Temple's bound with a proved gap for 7-azaindole in the Hubbard model

The molecule is C₇H₆N₂, with the SMILES c1cnc2[nH]ccc2c1. Its nine heavy atoms, numbered in that order, have one π orbital each, and the 10 bonds are 1–2–…–9, 1–9 and 4–8. The Hamiltonian is H = −t Σ hᵢⱼ + Σ εᵢnᵢ + U Σ nᵢ↑nᵢ↓, where hᵢⱼ = Σσ (c†ᵢσ cⱼσ + h.c.) hops along a bond. Here t = 1 and U = 0.5, so energies are in units of t. The site energy εᵢ is −0.5 on nitrogen 3, −1.75 on nitrogen 5, and 0 elsewhere.

With 10 π electrons and total spin 0, this finite lattice model has 5,292 multiplets, with energies E₀ ≤ E₁ ≤ …. We bound E₀ from both sides, using only products of the Hamiltonian with vectors.

Bounds are rounded outwards: lower ones (including Temple's ρ) down, and upper ones (the mean energies) up. Differences and percentages come from the printed numbers.

Temple's inequality says that a state with mean energy m and variance σ² gives E₀ ≥ m − σ²/(ρ − m), provided that m < ρ ≤ E₁. It follows from ⟨(H − E₀)(H − ρ)⟩ ≥ 0. A Ritz value for E₁ is an upper bound, so it can't serve as ρ. But the repulsion is positive, so no level Eⱼ falls as U grows, with the site energies held fixed, and at U = 0 all are known. The Hückel levels are −2.8202, −1.9084, −1.4354, −0.9204, −0.6182, 0.7442, 1.1533, 1.4434 and 2.1118. Listing their occupations from the lowest up, the free singlets begin:

level | occupations | energy
E₀ | 22222 | −15.4052
E₁ | 222211 | −14.0428
E₂ | 222121 | −13.7406
E₃ | 2222101 | −13.6337
E₄ | 22221001 | −13.3436
E₅ | 2221201 | −13.3315
E₆ | 221221 | −13.2256
E₇ | 22212001 | −13.0414
E₈ | 2212201 | −12.8165

The free E₁ gives ρ = −14.043, but at U = 0.5 the best trial state has m = −13.9907349, which is above it. So start from E₈ ≥ −12.817 and raise U in steps, with the start and the steps planned from the numerical low spectrum up to the final U. Eⱼ ≥ x means that at most j levels lie below x, so finding i of them in a window under x leaves at most j − i below the window, there and at all larger U. Residuals verify each value to 10⁻⁴ (0.05 s in all, without the planning).

U | known | eigenvalues found below that | conclusion
0.05 | E₈ ≥ −12.817 | −12.8940 | E₇ ≥ −12.895
0.1 | E₇ ≥ −12.895 | −12.9266, −13.0297, −13.0361 | E₄ ≥ −13.037
0.2 | E₄ ≥ −13.037 | −13.0464, −13.1582 | E₂ ≥ −13.159
0.25 | E₂ ≥ −13.159 | −13.2987 | E₁ ≥ −13.299

So ρ = −13.299 is valid at U = 0.5, whereas such a chain from E₄ or E₇ is estimated to end near −13.74 or −13.60. The trial states are Lanczos vectors grown from the free ground singlet, which has Σ⟨nᵢ↑nᵢ↓⟩ = 0.270 + 0.219 + 0.385 + 0.220 + 0.735 + 0.233 + 0.330 + 0.277 + 0.232 = 2.901, and so m ≈ −15.4052 + 0.5×2.901. The tridiagonal matrix begins with −13.96, −8.40, −7.53, −5.38, −4.85 on its diagonal and 0.43, 1.59, 2.63, 3.88 beside it. Lehmann's bound is Temple's for the vector of the same Krylov space that makes it highest. Widths are shares of the 0.0367 that m gains in all.

Lanczos steps | m ≥ E₀ | σ² | ρ − m | Temple | width | Lehmann | width
0 | −13.954 | 0.185 | 0.655 | −14.24 | 779% | −14.24 | 779%
1 | −13.9877 | 0.0149 | 0.6887 | −14.010 | 61% | −14.008 | 55%
2 | −13.990197 | 0.00284 | 0.691197 | −13.9944 | 11% | −13.9936 | 9.3%
3 | −13.99057 | 0.000766 | 0.69157 | −13.9917 | 3.1% | −13.99139 | 2.2%
4 | −13.99068 | 0.000252 | 0.69168 | −13.99105 | 1.0% | −13.99093 | 0.68%
6 | −13.990729 | 0.0000374 | 0.691729 | −13.990784 | 0.15% | −13.990762 | 0.090%
8 | −13.9907349 | 0.0000072 | 0.6917349 | −13.990746 | 0.030% | −13.990741 | 0.017%

Taking E₀ ≈ −13.9907349, after no steps the upper bound is off by 0.037 and Temple's by 0.25. The inequality allows the admixed states to sit at ρ, 0.692 above E₀, while their typical excitation energy σ²/(m − E₀) is 0.185/0.037 ≈ 5.0. The numerical E₁ ≈ −12.575 in place of ρ would narrow Temple's last bracket by a factor of 2.05. Temple's last bound is −13.990746, and Lehmann's best gives −13.990741 ≤ E₀ ≤ −13.9907349. This singlet is nondegenerate, with the next at least 0.6917349 higher.